Weighted cluster bounds for the two-orbital Hubbard model on the honeycomb lattice at n = 2

Spin-½ electrons move on an infinite two-dimensional lattice with sites A and B in each cell. Each site i also has a second orbital, labelled i′. Each cell's bonds, with the far end's cell offset in brackets, are A–B, B–A(1,0), B–A(0,1). Each site has three bonds.

  H = Σ_bonds [−t T_ij − t′ T_i′j′] + Σ_sites [(U/2) q_i² + (U₂/2) q_i′² + U′ q_i q_i′],

with T_ij = Σ_σ (c†_iσ c_jσ + h.c.) and q_i = n_i − 1. Here t = 1, t′ = 0.5, U = 4, U₂ = 4 and U′ = 4. There are n = 2 electrons per site, or 4 per cell, and e is the ground-state energy per site. How well do clusters of 2 to 4 sites bound e from below?

Bounds are rounded outwards (lower ones down, upper ones up), and levels are rounded down unless marked “about”. Unless stated otherwise, gaps and percentages come from the printed numbers.

Single bonds. Sharing each site's terms equally among its bonds writes H as a sum of two-site operators h.
  3 per cell: h = −T_12 − 0.5 T_1′2′ + (2/3)(q_1² + q_1′² + q_2² + q_2′²) + (4/3)(q_1 q_1′ + q_2 q_2′). With N = 0 to 8 electrons the lowest levels are 16/3, 7/3, 2 − (2/3)√10 ≥ −0.1082, −1.4404, −2.1409, −1.4404, 2 − (2/3)√10 ≥ −0.1082, 7/3 and 16/3.
The minima add, so e ≥ 3 × (−2.1409)/2 ≥ −3.2114.

Upper bounds come from trial states. Uncorrelated sites, filled at random so as to minimize just the on-site terms, have energy 0. A Hartree–Fock state (local spins up to 0.46 per orbital, hardly any net spin) gives e ≤ −0.8558. Separate strips holding 13/15 of the bonds, in matrix-product states of bond dimension 120, give e ≤ −0.8595. A gap is the distance from a lower bound to −0.8595, relative to the energy 0.8595 gained over the uncorrelated sites.

Anderson's clusters. Averaging a ground state over the lattice's symmetries keeps its energy and gives equivalent terms equal means. All sites are equivalent. So if a cluster operator h has the same total coefficient, for each type of term, as one cell of H, then 2e = ⟨h⟩, which is at least the lowest level λ of h over all sectors of particle number and Sᶻ. Particle–hole symmetry makes a chemical potential unnecessary. A cluster's means refer to the lowest state of h, or to a mixture if there are several. The table gives the lower bound on e when each total is shared equally, and when the shares are optimized. Sites are named by position, so B10 is site B of cell (1,0).
row | sites | shape | bonds | largest sector | equal weights | optimized | gap | seconds
(a) | A00 B00 A01 | path | 2 | 400 | −2.0780 | −1.9887 | 131% | 0.2
(b) | A00 B00 A01 A10 | star | 3 | 4900 | −1.6713 | −1.5006 | 75% | 8

Number the sites as listed, from 1. Row (a) has bonds 12 23. In its certificate, h is the sum over rows of the coefficient times the average of the operators.
operators | equal share | mean at equal shares (uncertified) | optimized coefficient, rounded
q_i², total 4:
  q_1², q_3² | 2/3 | 0.29 | 0.69
  q_2² | 1/3 | 0.43 | 3.31
q_i′², total 4:
  q_1′², q_3′² | 2/3 | 0.22 | 1.01
  q_2′² | 1/3 | 0.35 | 2.99
q_i q_i′, total 8:
  q_1 q_1′, q_3 q_3′ | 2/3 | −0.09 | 1.75
  q_2 q_2′ | 1/3 | −0.14 | 6.25
The terms that leave no choice add −3(T_12 + T_23)/2 − 1.5(T_1′2′ + T_2′3′)/2.
With 0, 1, 2, … electrons the lowest levels are about 16.00, 5.93, 0.97, −1.40, −3.12, −3.81, −3.978, −3.81, −3.12, −1.40, 0.97, 5.93, 16.00. The proved minimum gives e ≥ −3.9785/2 ≥ −1.9893. A separate certificate, not shown, has less rounded coefficients, and its own minimum over all particle numbers gives −1.9887. Equal weights let ⟨q_2²⟩ exceed ⟨q_1²⟩ by 0.14, and the optimum brings both to about 0.41.

Reweighting (a) gains 0.0893, or 7.3% of its gap at equal weights. By the unrounded bounds of separate runs, reweighting only q_i² with q_i′² gives 5% of that gain and only q_i q_i′ gives 1%.

The gap 1.1292 of (a) splits among the terms of H by the difference of their uncertified means:
term | coefficient per site | mean in the bound | in the best trial state | part of the gap
T_ij | −1.5 | 1.2721 | 0.6827 | 0.884
T_i′j′ | −0.75 | 1.2062 | 0.5746 | 0.474
q_i² | 2 | 0.4130 | 0.5022 | 0.178
q_i′² | 2 | 0.3566 | 0.4646 | 0.216
q_i q_i′ | 4 | −0.1788 | −0.3345 | −0.623

Result: −1.5006 ≤ e ≤ −0.8595, a gap of 75%. The lower bound comes from row (b), by a separate certificate that is not shown.